Three Coulomb attractions of strengths 3, 4 and 3 between masses 1, 2 and 3

In the 3D continuum (ħ = 1), three particles with masses 1, 2 and 3 have
H = p₁²/2 + p₂²/4 + p₃²/6 − 3/r₁₂ − 4/r₁₃ − 3/r₂₃.
E is the bottom of the spectrum at zero total momentum.

Final and intermediate bounds are rounded outwards (lower ones down, upper ones up), with their coefficients rounded in the safe direction and the minima after the result to the nearest. Gaps come from the printed bounds.

1. Pairs. If the momentum k is conjugate to a separation r, then ak² − g/r is a hydrogen atom, so at least −g²/(4a). A sum of such terms is at least the sum of their minima. If each particle splits its kinetic energy equally among its pairs, they get a = 3/8, 1/3, 5/24, and E ≥ −(9/(3/8) + 16/(1/3) + 9/(5/24))/4 = −28.8.

2. Pairs at zero total momentum. Each of these momenta is conjugate to its pair's separation, and is squared using p₁ + p₂ + p₃ = 0:
k₁₂ = 0.6p₁ − 0.4p₂, k₁₂² = 0.6p₁² + 0.4p₂² − 0.24p₃²
k₁₃ = 0.7p₁ − 0.3p₃, k₁₃² = 0.7p₁² − 0.21p₂² + 0.3p₃²
k₂₃ = 0.6p₂ − 0.4p₃, k₂₃² = −0.24p₁² + 0.6p₂² + 0.4p₃²
The kinetic energy is at least 0.408k₁₂² + 0.47k₁₃² + 0.308k₂₃², term by term:
p₁²: 0.6·0.408 + 0.7·0.47 − 0.24·0.308 ≤ 1/2
p₂²: 0.4·0.408 − 0.21·0.47 + 0.6·0.308 ≤ 1/4
p₃²: −0.24·0.408 + 0.3·0.47 + 0.4·0.308 ≤ 1/6
So E ≥ −(9/0.408 + 16/0.47 + 9/0.308)/4 ≥ −21.34.

3. Local energy. The positive ψ = exp(−2r₁₂ − 3r₁₃ − 3.6r₂₃) cancels every 1/r, and by Barta's inequality E is at least the least value of
Hψ/ψ = −3 − 6 − 5.4 − 6·cos θ₁ − 3.6·cos θ₂ − 3.6·cos θ₃,
where θᵢ is the triangle's angle at i. With unit vectors eᵢ along the opposite sides, taken round the triangle, Σ wᵢ cos θᵢ = w₁w₂w₃(Σ 1/wᵢ² − |Σ eᵢ/wᵢ|²)/2. Dropping the square leaves (6·3.6/3.6 + 6·3.6/3.6 + 3.6·3.6/6)/2 = 7.08. So E ≥ −21.48.

4. A trial state. Any state's mean energy bounds E from above. Put r₁₂ = x + y, r₁₃ = x + z, r₂₃ = y + z, with volume r₁₂r₁₃r₂₃ dx dy dz. For the weight exp(−αx − βy − γz), let Π = αβγ. In units of 1/Π³, the overlap (the integral of 1) is 2(α + β + γ)(αβ + αγ + βγ) − 4Π, and the integral of 1/r₁₂ is 2α²β² + (α + β + γ)Π. By parts, ψ = e^(−F) has ⟨p²⟩ = ⟨∇²F⟩/2. Take ψ = exp(−r₁₂ − 3r₁₃/2 − 2r₂₃).
ψ² has (α, β, γ) = (5, 6, 7), Π = 210 and overlap 2·18·107 − 4·210 = 3012. 1/r₁₂ gives 2·30² + 3780 = 5580, 1/r₁₃ gives 2·35² + 3780 = 6230 and 1/r₂₃ gives 2·42² + 3780 = 7308.
Then p₁² gives 5580 + (3/2)·6230 = 14925, p₂² gives 5580 + 2·7308 = 20196 and p₃² gives (3/2)·6230 + 2·7308 = 23961. The kinetic energy is (1/2)·14925 + (1/4)·20196 + (1/6)·23961 = 16505 and the net attraction is 3·5580 + 4·6230 + 3·7308 = 63584.
Multiplying the exponents by λ gives ⟨H⟩ ≤ 5.4798λ² − 21.110λ. At λ ≈ 1.926, E ≤ −21.110²/(4·5.4798) ≤ −20.33.

Result: −21.34 ≤ E ≤ −20.33. Relative to the trial state's total binding, 20.33, the gaps are 41.7% (equal shares), 5.0% (tuned shares) and 5.7% (local energy). A large basis gives −20.35 (uncertified), 0.99 above the lower bound and 0.02 below the upper.

Since ⟨k²⟩ ≥ ⟨1/r⟩², step 2 also shows that the true ground state has Σ a(⟨1/r⟩ − g/(2a))² ≤ 21.34 − 20.33 = 1.01. Hence
⟨1/r₁₂⟩ lies within √(1.01/0.408) of 3/(2·0.408), so between 2.10 and 5.25; the trial state has 3.57.
⟨1/r₁₃⟩ lies within √(1.01/0.47) of 4/(2·0.47), so between 2.78 and 5.73; the trial state has 3.98.
⟨1/r₂₃⟩ lies within √(1.01/0.308) of 3/(2·0.308), so between 3.05 and 6.69; the trial state has 4.67.

Second case. Three particles with masses 1, 2 and 3 have
H = p₁²/2 + p₂²/4 + p₃²/6 − 3/r₁₂ − 4/r₁₃ − 4/r₂₃.

1. Pairs. If each particle splits its kinetic energy equally among its pairs, they get a = 3/8, 1/3, 5/24, and E ≥ −(9/(3/8) + 16/(1/3) + 16/(5/24))/4 = −37.2.

2. Pairs at zero total momentum.
k₁₂ = 2p₁/3 − p₂/3, k₁₂² = 2p₁²/3 + p₂²/3 − 2p₃²/9
k₁₃ = 3p₁/4 − p₃/4, k₁₃² = 3p₁²/4 − 3p₂²/16 + p₃²/4
k₂₃ = 0.6p₂ − 0.4p₃, k₂₃² = −0.24p₁² + 0.6p₂² + 0.4p₃²
The kinetic energy is at least 3k₁₂²/8 + 4k₁₃²/9 + 25k₂₃²/72, term by term:
p₁²: (2/3)(3/8) + (3/4)(4/9) − 0.24·(25/72) = 1/2
p₂²: (1/3)(3/8) − (3/16)(4/9) + 0.6·(25/72) = 1/4
p₃²: −(2/9)(3/8) + (1/4)(4/9) + 0.4·(25/72) = 1/6
So E ≥ −(9/(3/8) + 16/(4/9) + 16/(25/72))/4 = −26.52.

3. Local energy. The positive ψ = exp(−2r₁₂ − 3r₁₃ − 4.8r₂₃) cancels every 1/r, and by Barta's inequality E is at least the least value of
Hψ/ψ = −3 − 6 − 9.6 − 6·cos θ₁ − 4.8·cos θ₂ − 4.8·cos θ₃,
where θᵢ is the triangle's angle at i. Dropping the square leaves (6·4.8/4.8 + 6·4.8/4.8 + 4.8·4.8/6)/2 = 7.92. So E ≥ −26.52.

4. A trial state. Take ψ = exp(−r₁₂ − 3r₁₃/2 − 5r₂₃/2).
ψ² has (α, β, γ) = (5, 7, 8), Π = 280 and overlap 2·20·131 − 4·280 = 4120. 1/r₁₂ gives 2·35² + 5600 = 8050, 1/r₁₃ gives 2·40² + 5600 = 8800 and 1/r₂₃ gives 2·56² + 5600 = 11872.
Then p₁² gives 8050 + (3/2)·8800 = 21250, p₂² gives 8050 + (5/2)·11872 = 37730 and p₃² gives (3/2)·8800 + (5/2)·11872 = 42880. The kinetic energy is (1/2)·21250 + (1/4)·37730 + (1/6)·42880 = 163225/6 and the net attraction is 3·8050 + 4·8800 + 4·11872 = 106838.
Multiplying the exponents by λ gives ⟨H⟩ ≤ 6.6030λ² − 25.931λ. At λ ≈ 1.964, E ≤ −25.931²/(4·6.6030) ≤ −25.45.

Result: −26.52 ≤ E ≤ −25.45. Relative to the trial state's total binding, 25.45, the gaps are 46.2% (equal shares), 4.2% (tuned shares) and 4.2% (local energy). A large basis gives −25.47 (uncertified).

Since ⟨k²⟩ ≥ ⟨1/r⟩², step 2 also shows that the true ground state has Σ a(⟨1/r⟩ − g/(2a))² ≤ 26.52 − 25.45 = 1.07. Hence
⟨1/r₁₂⟩ lies within √(1.07/(3/8)) of 3/(2·(3/8)), so between 2.31 and 5.69; the trial state has 3.84.
⟨1/r₁₃⟩ lies within √(1.07/(4/9)) of 4/(2·(4/9)), so between 2.94 and 6.06; the trial state has 4.19.
⟨1/r₂₃⟩ lies within √(1.07/(25/72)) of 4/(2·(25/72)), so between 4.00 and 7.52; the trial state has 5.66.

Third case. Three particles with masses 1, 2 and 3 have
H = p₁²/2 + p₂²/4 + p₃²/6 − 4/r₁₂ − 1/r₁₃ − 1/r₂₃.

1. Pairs. If each particle splits its kinetic energy equally among its pairs, they get a = 3/8, 1/3, 5/24, and E ≥ −(16/(3/8) + 1/(1/3) + 1/(5/24))/4 = −757/60 ≥ −12.617.

2. Pairs at zero total momentum.
k₁₂ = 0.64p₁ − 0.36p₂, k₁₂² = 0.64p₁² + 0.36p₂² − 0.2304p₃²
k₁₃ = p₁/3 − 2p₃/3, k₁₃² = p₁²/3 − 2p₂²/9 + 2p₃²/3
k₂₃ = p₂/4 − 3p₃/4, k₂₃² = −3p₁²/16 + p₂²/4 + 3p₃²/4
The kinetic energy is at least 0.708k₁₂² + 0.258k₁₃² + 0.209k₂₃², term by term:
p₁²: 0.64·0.708 + (1/3)·0.258 − (3/16)·0.209 ≤ 1/2
p₂²: 0.36·0.708 − (2/9)·0.258 + (1/4)·0.209 ≤ 1/4
p₃²: −0.2304·0.708 + (2/3)·0.258 + (3/4)·0.209 ≤ 1/6
So E ≥ −(16/0.708 + 1/0.258 + 1/0.209)/4 ≥ −7.815.

3. Local energy. The positive ψ = exp(−8r₁₂/3 − 3r₁₃/4 − 1.2r₂₃) cancels every 1/r, and by Barta's inequality E is at least the least value of
Hψ/ψ = −16/3 − 3/8 − 0.6 − 2·cos θ₁ − 1.6·cos θ₂ − 0.3·cos θ₃,
where θᵢ is the triangle's angle at i. With unit vectors eᵢ along the opposite sides, taken round the triangle, Σ wᵢ cos θᵢ = w₁w₂w₃(Σ 1/wᵢ² − |Σ eᵢ/wᵢ|²)/2. Here that vector's length is at least 10/3 − 1/2 − 5/8 ≥ 0, so the cosine terms are largest on a line with particle 3 in the middle, where they give 2 + 1.6 − 0.3 = 3.3. So E ≥ −9.609.

4. A trial state. Take ψ = exp(−5r₁₂/2 − r₁₃ − 3r₂₃/2).
ψ² has (α, β, γ) = (7, 8, 5), Π = 280 and overlap 2·20·131 − 4·280 = 4120. 1/r₁₂ gives 2·56² + 5600 = 11872, 1/r₁₃ gives 2·35² + 5600 = 8050 and 1/r₂₃ gives 2·40² + 5600 = 8800.
Then p₁² gives (5/2)·11872 + 8050 = 37730, p₂² gives (5/2)·11872 + (3/2)·8800 = 42880 and p₃² gives 8050 + (3/2)·8800 = 21250. The kinetic energy is (1/2)·37730 + (1/4)·42880 + (1/6)·21250 = 99380/3 and the net attraction is 4·11872 + 8050 + 8800 = 64338.
Multiplying the exponents by λ gives ⟨H⟩ ≤ 8.0405λ² − 15.616λ. At λ ≈ 0.9711, E ≤ −15.616²/(4·8.0405) ≤ −7.582.

Result: −7.815 ≤ E ≤ −7.582. Relative to the trial state's total binding, 7.582, the gaps are 66.4% (equal shares), 3.1% (tuned shares) and 26.7% (local energy). A large basis gives −7.607 (uncertified).

In the trial state at λ = 0.9711, ⟨p₁²⟩ ≈ 8.6361, ⟨p₂²⟩ ≈ 9.8149 and ⟨p₃²⟩ ≈ 4.8640. The pair terms of step 2 then average:
12: 0.708·7.9398 − 4·2.7983 ≈ −5.572, against the minimum −5.650
13: 0.258·3.9403 − 1.8974 ≈ −0.881, against the minimum −0.969
23: 0.209·4.4825 − 2.0742 ≈ −1.137, against the minimum −1.196